Bounds on the pair-binding energy of a seven-site cluster with 15 bonds in the attractive Hubbard model

The seven sites have one orbital each, and the 15 bonds are 1–2–…–7, 1–4, 1–6, 1–7, 2–4, 2–5, 2–7, 3–6, 3–7 and 4–7. The Hamiltonian is H = −t Σ hᵢⱼ + Σ εᵢnᵢ + U Σ nᵢ↑nᵢ↓, where hᵢⱼ = Σσ (c†ᵢσ cⱼσ + h.c.) hops along a bond. Here t = 1 and U = −1, so energies are in units of t. The site energy εᵢ is 1 on sites 2 and 4, and 0 elsewhere.

E(N) is the lowest energy of this finite lattice model with N electrons and any spin. We bound Δ = E(10) + E(8) − 2E(9).

Bounds are rounded outwards (lower ones down, upper ones up). Differences and percentages come from the printed numbers.

The one-electron levels are −4.0725, −0.3546, 0 (twice), 1.3504, 2 and 3.0767, so nine free electrons leave an open shell, with one in the orbital at 1.3504. Site by site, the frontier orbital is (0.42, 0.07, 0.42, 0.07, −0.16, 0.07, −0.78) at 1.3504.

energy | N = 8 | N = 9 | N = 10 | second difference
free electrons | −8.8542 | −7.5038 | −6.1534 | 0.0000
least interaction energy | −4 | −4 | −5 | −1
best determinant found (upper bounds) | −11.514 | −10.638 | −10.210 | −0.448
Lanczos vector (upper bounds) | −11.567 | −10.671 | −10.236 | −0.461

The Lanczos vectors have spins 0, 1/2 and 0. To prove Δ < 0, a lower bound on E(9) must exceed the mean of its neighbours' upper bounds, −10.9015. For each N we minimize ⟨H⟩ over moments for which ⟨A†B⟩ is a positive semidefinite matrix and ⟨A†(Σnᵢ − N)⟩ = 0, averaging over the four permutations of the sites that preserve H, and verify the dual solution in interval arithmetic. For N = 9 every multiplet has a member with total Sᶻ = ½, so that is fixed too. At odd N, operators that lead to an impossible sector are set to annihilate the state. Rung 0 draws A and B from 1, cᵢσ, nᵢ, nᵢ↑nᵢ↓, cᵢ↑cᵢ↓ and the spins Sᵢ, and each later rung adds a family, all together with adjoints, spin-rotated images and i ↔ j.

rung | added | most moments | seconds | E(8) ≥ | E(9) ≥ | E(10) ≥ | Δ ≥ | Δ ≤
0 | – | 165 | 0.2 | −12.855 | −11.504 | −11.154 | −2.667 | 1.205
1 | nᵢ↓cᵢ↑ on the 7 sites | 233 | 0.2 | −11.611 | −10.713 | −10.268 | −0.537 | −0.377
2 | c†ⱼ↓cᵢ↑cᵢ↓ on the 15 bonds | 693 | 0.9 | −11.600 | −10.694 | −10.253 | −0.511 | −0.415
3 | nᵢcⱼ↑ on the 15 bonds | 1295 | 3.2 | −11.574 | −10.675 | −10.237 | −0.469 | −0.453
4 | c†ᵢσ cⱼσ′ and cᵢσ cⱼσ′ on the 15 bonds | 1665 | 5.2 | −11.571 | −10.673 | −10.237 | −0.466 | −0.457
5 | c†ₖ↓cᵢ↑cᵢ↓ on the 6 pairs i, k two bonds apart | 1921 | 7.2 | −11.569 | −10.672 | −10.237 | −0.464 | −0.459

Rung 1 is the first to prove Δ < 0, so no chemical potential makes N = 9 the ground state. Moving one electron between two separate copies that hold 9 each lowers their total energy by 0.459 to 0.464. Rung 3 shows that the determinants' −0.448 is too high. The last brackets on the three energies are 0.002, 0.001 and 0.001 wide, which makes that on Δ 0.005 wide, or 1.1% of the trial states' |Δ|.

Rung 5 gives these bounds when it is told less about the sector. With only the mean number fixed, it admits an equal mixture of 8 and 10 electrons, so no list of operators could prove Δ < 0.

rung 5 with | E(8) ≥ | E(9) ≥ | E(10) ≥ | Δ ≥ | Δ ≤
no condition on Sᶻ | −11.569 | −10.687 | −10.237 | −0.464 | −0.429
only ⟨Σnᵢ⟩ = N | −11.570 | −10.906 | −10.237 | −0.465 | 0.009

These are some of the last rung's uncertified moments, with the symmetry-averaged trial states' in brackets.

moment | N = 8 | N = 9 | N = 10
⟨n₁⟩ | 1.427 (1.427) | 1.581 (1.581) | 1.769 (1.769)
⟨n₂⟩ | 0.575 (0.575) | 0.575 (0.574) | 0.577 (0.577)
⟨n₅⟩ | 1.674 (1.675) | 1.660 (1.660) | 1.678 (1.678)
⟨n₆⟩ | 1.696 (1.696) | 1.697 (1.697) | 1.698 (1.698)
⟨n₇⟩ | 0.625 (0.624) | 1.333 (1.333) | 1.931 (1.931)
Σ⟨nᵢ↑nᵢ↓⟩ | 2.817 (2.814) | 3.237 (3.236) | 4.145 (4.144)

Around other electron numbers, rung 5 gives:

N | E(N) ≥ | E(N) ≤ | Δ ≥ | trial Δ | Δ ≤
5 | −10.047 | −10.042 | – | – | –
6 | −10.760 | −10.755 | 0.552 | 0.562 | 0.572
7 | −10.911 | −10.906 | −0.517 | −0.510 | −0.500
8 | −11.569 | −11.567 | 1.551 | 1.557 | 1.561
9 | −10.672 | −10.671 | −0.464 | −0.461 | −0.459
10 | −10.237 | −10.236 | 1.258 | 1.260 | 1.262
11 | −8.542 | −8.541 | −0.505 | −0.503 | −0.501
12 | −7.350 | −7.349 | – | – | –